Density-matrix bounds for NaCCH as the Na–C1 bond stretches, (6e, 9o)

The model geometry is linear, with these bond lengths in Å: Na–C1 2.22; C1–C2 1.23; C2–H 1.08. From there Na–C1 is set to r = 1.9, 2.22, 2.7, 3.2, 3.8, 4.4 and 5.6 Å, the pieces moving rigidly. At each point H is the Coulomb Hamiltonian of 6 electrons in the 9 natural orbitals of a ¹A₁ CASSCF/def2-SVP solution, with 9 inner orbitals (7 a₁, 1 b₁, 1 b₂) kept full. This finite model is defined by its integrals in double precision, and its lower bounds say nothing about the continuum.

Orbitals at 2.22 Å (C2v labels; main atomic weights; outer means beyond the valence shells):
1 (a₁): σ(C1–C2); C1 2p 44%, C2 2p 30%
2 (b₁), 3 (b₂): π(C1–C2); C2 2p 53%, C1 2p 46%
4 (b₁), 5 (b₂): π*(C1–C2); C1 2p 53%, C2 2p 47%
6 (a₁): σ*(C1–C2); C2 2s 41%, C1 2p 23%, C1 2s 19%
7 (a₁): outer σ
8 (b₁), 9 (b₂): outer π

E(r) is H's lowest singlet eigenvalue, in millihartree (mEh) from −237.973 hartree. The correlation energy will mean its depth below the restricted Hartree–Fock solution of H that is reached from Φ, the closed-shell determinant of these orbitals with most weight in that state. How do the lower bounds hold up along this path, and do MP2 or coupled cluster fall below them?

Energy bounds are rounded outwards (lower ones down, upper ones up), and MP2, CCSD and CCSD(T) energies towards E. The bounds' gaps, and the percentages that follow, come from the printed numbers.

⟨H⟩ is linear in the one- and two-electron density matrices (the moments), so its minimum under conditions that every state obeys is a lower bound, here certified in interval arithmetic. The minimizing moments are called the optimum. With annihilators a, occupations n = a†a and their total N, ⟨B†B⟩ ≥ 0 for any linear combination B of monomials aa (D), a†a† (Q) or a†a (G). For aaa (T1) or a†aa (T2), the three-electron terms cancel in ⟨B†B + BB†⟩ ≥ 0. The moments are spin-invariant, and obey the sum rules ⟨X(N − 6)⟩ = ⟨XS_z⟩ = 0 for X = 1 or a†a.

Full CI gives the trial state Ψ (¹A₁), which is numerically exact, so the gaps below are the lower bounds' own slack.
r | natural occupations | weight of Φ | correlation energy | E ≤
1.9 Å | 1.97 1.94 1.94 0.06 0.06 0.02 0.01 0.01 0.01 | 0.93 | 128 | −103.321
2.22 Å | 1.97 1.94 1.94 0.05 0.05 0.02 0.01 0.01 0.01 | 0.93 | 128 | −127.975
2.7 Å | 1.97 1.94 1.94 0.05 0.05 0.02 0.01 0.01 0.01 | 0.93 | 128 | −113.002
3.2 Å | 1.97 1.94 1.94 0.05 0.05 0.02 0.01 0.01 0.01 | 0.93 | 128 | −84.750
3.8 Å | 1.97 1.94 1.94 0.05 0.05 0.02 0.01 0.01 0.01 | 0.93 | 127 | −53.689
4.4 Å | 1.97 1.94 1.94 0.05 0.05 0.02 0.01 0.01 0.01 | 0.93 | 127 | −28.683
5.6 Å | 1.97 1.94 1.94 0.05 0.05 0.02 0.01 0.01 0.01 | 0.93 | 126 | 6.109

Lower bounds, with each gap as a share of the correlation energy:
r | DQ | DQG | DQG+T1 | DQG+T1+T2
1.9 Å | −672 (444%) | −114.52 (8.7%) | −111.35 (6.3%) | −104.006 (0.54%)
2.22 Å | −695 (443%) | −139.25 (8.8%) | −136.03 (6.3%) | −128.657 (0.53%)
2.7 Å | −679 (442%) | −124.28 (8.8%) | −121.04 (6.3%) | −113.681 (0.53%)
3.2 Å | −650 (442%) | −95.98 (8.8%) | −92.76 (6.3%) | −85.425 (0.53%)
3.8 Å | −617 (444%) | −64.85 (8.8%) | −61.66 (6.3%) | −54.357 (0.53%)
4.4 Å | −590 (442%) | −39.79 (8.7%) | −36.62 (6.2%) | −29.343 (0.52%)
5.6 Å | −550 (441%) | −4.92 (8.8%) | −1.77 (6.3%) | 5.468 (0.51%)
mean seconds | 0.07 | 0.1 | 0.4 | 3.1

Next is the DQG optimum, uncertified. An eigenvalue is the least value of a condition's mean square over B with coefficients of norm 1 (– if above −10⁻⁵).
r | DQG gap | largest difference from Ψ's occupations | T1 eigenvalue | T2 eigenvalue | gap closed by T1
1.9 Å | 11.199 | 0.0086 | −0.0074 | −0.010 | 28%
2.22 Å | 11.275 | 0.0086 | −0.0075 | −0.010 | 29%
2.7 Å | 11.278 | 0.0086 | −0.0074 | −0.0099 | 29%
3.2 Å | 11.23 | 0.0086 | −0.0072 | −0.0096 | 29%
3.8 Å | 11.161 | 0.0085 | −0.0070 | −0.0093 | 29%
4.4 Å | 11.107 | 0.0084 | −0.0069 | −0.0092 | 29%
5.6 Å | 11.029 | 0.0083 | −0.0069 | −0.0091 | 29%

At 2.22 Å, Ψ has the leading weights |222000000⟩ 0.927, |211110000⟩ 0.017, |202200000⟩ 0.014 (digits are occupations of that point's natural orbitals, in order). The DQG optimum violates T2, for example on orbitals 2, 3 [π(C1–C2)] and 4, 5 [π*(C1–C2)]. Take B₁ = a†₃↓a₃↑a₂↑ and B₂ = a†₄↓a₅↑a₃↑ (braces are anticommutators).
rounded mean of | Ψ | DQG
{B₁†, B₁} = n₂↑n₃↑(1−n₃↓) + (1−n₂↑)(1−n₃↑)n₃↓ = n₃↓ + n₂↑n₃↑ − n₂↑n₃↓ − n₃↑n₃↓ | 0.0097 | 0.0095
{B₂†, B₂} = n₃↑(1−n₄↓)n₅↑ + (1−n₃↑)n₄↓(1−n₅↑) | 0.0010 | 0.0005
{B₁†, B₂} = −[n₃↑ + (1−n₃↑)]a†₂↑a†₄↓a₅↑a₃↓ = −a†₂↑a†₄↓a₅↑a₃↓ | 0.0014 | 0.0067
In the last column the cross term's size exceeds the Cauchy–Schwarz limit √(0.0095×0.0005) = 0.0022. For B = B₁ − 2B₂, ⟨B†B + BB†⟩ = 0.0095 + 4×0.0005 − 4×0.0067 = −0.0153, against 0.0081 in Ψ. Alone, this 2×2 block gives E ≥ −139.21, closing 0.4% of the gap.

That optimum also violates T1, for example on orbitals 2, 3 [π(C1–C2)] and 4, 5 [π*(C1–C2)]. Take B₁ = a₅↓a₃↑a₂↑ and B₂ = a₄↑a₂↓a₂↑.
rounded mean of | Ψ | DQG
{B₁†, B₁} = n₂↑n₃↑n₅↓ + (1−n₂↑)(1−n₃↑)(1−n₅↓) = 1 − n₂↑ − n₃↑ − n₅↓ + n₂↑n₃↑ + n₂↑n₅↓ + n₃↑n₅↓ | 0.0078 | 0.0089
{B₂†, B₂} = n₂↑n₂↓n₄↑ + (1−n₂↑)(1−n₂↓)(1−n₄↑) | 0.0020 | 0.0019
{B₁†, B₂} = [n₂↑ + (1−n₂↑)]a†₃↑a†₅↓a₄↑a₂↓ = a†₃↑a†₅↓a₄↑a₂↓ | −0.0014 | −0.0067
In the last column the cross term's size exceeds the Cauchy–Schwarz limit √(0.0089×0.0019) = 0.0041. For B = B₁ + B₂, ⟨B†B + BB†⟩ = 0.0089 + 0.0019 − 2×0.0067 = −0.0026, against 0.0070 in Ψ. Alone, this 2×2 block gives E ≥ −139.23, closing 0.2% of the gap.

At 2.7 Å, where the DQG gap is largest in mEh, Ψ has the leading weights |222000000⟩ 0.927, |211110000⟩ 0.017, |202200000⟩ 0.014. The DQG optimum violates T2, for example on orbitals 2, 3 [π(C1–C2)] and 4, 5 [π*(C1–C2)]. Take B₁ = a†₃↓a₃↑a₂↑ and B₂ = a†₄↓a₅↑a₃↑.
rounded mean of | Ψ | DQG
{B₁†, B₁} = n₂↑n₃↑(1−n₃↓) + (1−n₂↑)(1−n₃↑)n₃↓ = n₃↓ + n₂↑n₃↑ − n₂↑n₃↓ − n₃↑n₃↓ | 0.0097 | 0.0095
{B₂†, B₂} = n₃↑(1−n₄↓)n₅↑ + (1−n₃↑)n₄↓(1−n₅↑) | 0.0010 | 0.0005
{B₁†, B₂} = −[n₃↑ + (1−n₃↑)]a†₂↑a†₄↓a₅↑a₃↓ = −a†₂↑a†₄↓a₅↑a₃↓ | −0.0014 | −0.0065
In the last column the cross term's size exceeds the Cauchy–Schwarz limit √(0.0095×0.0005) = 0.0022. For B = B₁ + 2B₂, ⟨B†B + BB†⟩ = 0.0095 + 4×0.0005 − 4×0.0065 = −0.0145, against 0.0081 in Ψ. Alone, this 2×2 block gives E ≥ −124.24, closing 0.4% of the gap.

That optimum also violates T1, for example on orbitals 2, 3 [π(C1–C2)] and 4, 5 [π*(C1–C2)]. Take B₁ = a₅↓a₃↑a₂↑ and B₂ = a₄↑a₂↓a₂↑.
rounded mean of | Ψ | DQG
{B₁†, B₁} = n₂↑n₃↑n₅↓ + (1−n₂↑)(1−n₃↑)(1−n₅↓) = 1 − n₂↑ − n₃↑ − n₅↓ + n₂↑n₃↑ + n₂↑n₅↓ + n₃↑n₅↓ | 0.0078 | 0.0089
{B₂†, B₂} = n₂↑n₂↓n₄↑ + (1−n₂↑)(1−n₂↓)(1−n₄↑) | 0.0020 | 0.0019
{B₁†, B₂} = [n₂↑ + (1−n₂↑)]a†₃↑a†₅↓a₄↑a₂↓ = a†₃↑a†₅↓a₄↑a₂↓ | 0.0014 | 0.0065
In the last column the cross term's size exceeds the Cauchy–Schwarz limit √(0.0089×0.0019) = 0.0041. For B = B₁ − 2B₂, ⟨B†B + BB†⟩ = 0.0089 + 4×0.0019 − 4×0.0065 = −0.0095, against 0.0102 in Ψ. Alone, this 2×2 block gives E ≥ −124.26, closing 0.2% of the gap.

At 5.6 Å, Ψ has the leading weights |222000000⟩ 0.929, |211110000⟩ 0.017, |202200000⟩ 0.013. The DQG optimum violates T2, for example on orbitals 2, 3 [π(C1–C2)] and 4, 5 [π*(C1–C2)]. Take B₁ = a†₃↓a₃↑a₂↑ and B₂ = a†₄↓a₅↑a₃↑.
rounded mean of | Ψ | DQG
{B₁†, B₁} = n₂↑n₃↑(1−n₃↓) + (1−n₂↑)(1−n₃↑)n₃↓ = n₃↓ + n₂↑n₃↑ − n₂↑n₃↓ − n₃↑n₃↓ | 0.0097 | 0.0093
{B₂†, B₂} = n₃↑(1−n₄↓)n₅↑ + (1−n₃↑)n₄↓(1−n₅↑) | 0.0009 | 0.0004
{B₁†, B₂} = −[n₃↑ + (1−n₃↑)]a†₂↑a†₄↓a₅↑a₃↓ = −a†₂↑a†₄↓a₅↑a₃↓ | 0.0013 | 0.0058
In the last column the cross term's size exceeds the Cauchy–Schwarz limit √(0.0093×0.0004) = 0.0019. For B = B₁ − 2B₂, ⟨B†B + BB†⟩ = 0.0093 + 4×0.0004 − 4×0.0058 = −0.0123, against 0.0081 in Ψ. Alone, this 2×2 block, the better of two tried, gives E ≥ −4.88, closing 0.4% of the gap.

MP2, CCSD (iterated from the CISD amplitudes) and CCSD(T) are floating-point values for the same H, on the restricted Hartree–Fock solution that Φ relaxes to.
r | HOMO–LUMO gap (hartree) | MP2 | CCSD | CCSD(T)
1.9 Å | 0.72 | −94.5 | −101.67 | −102.27
2.22 Å | 0.73 | −118.9 | −126.32 | −126.94
2.7 Å | 0.73 | −103.7 | −111.32 | −111.98
3.2 Å | 0.74 | −75.4 | −83.05 | −83.75
3.8 Å | 0.74 | −44.3 | −51.96 | −52.71
4.4 Å | 0.74 | −19.2 | −26.94 | −27.73
5.6 Å | 0.74 | 15.6 | 7.87 | 7.02
All the values shown lie above the upper bounds, and so above E.

One point's lower bound and another's upper bound enclose E(5.6 Å) − E(2.22 Å), which the trial energies put at 134.084.
conditions | at least | at most | width over that
DQG | −4.92 − (−127.975) = 123.055 | 6.109 − (−139.25) = 145.359 | 17%
DQG+T1 | −1.77 − (−127.975) = 126.205 | 6.109 − (−136.03) = 142.139 | 12%
DQG+T1+T2 | 5.468 − (−127.975) = 133.443 | 6.109 − (−128.657) = 134.766 | 0.99%
DQG proves that 2.22 Å is the lowest of these points in this orbital space, whereas DQ cannot rule out 1.9 Å, 2.7 Å, 3.2 Å, 3.8 Å, 4.4 Å or 5.6 Å.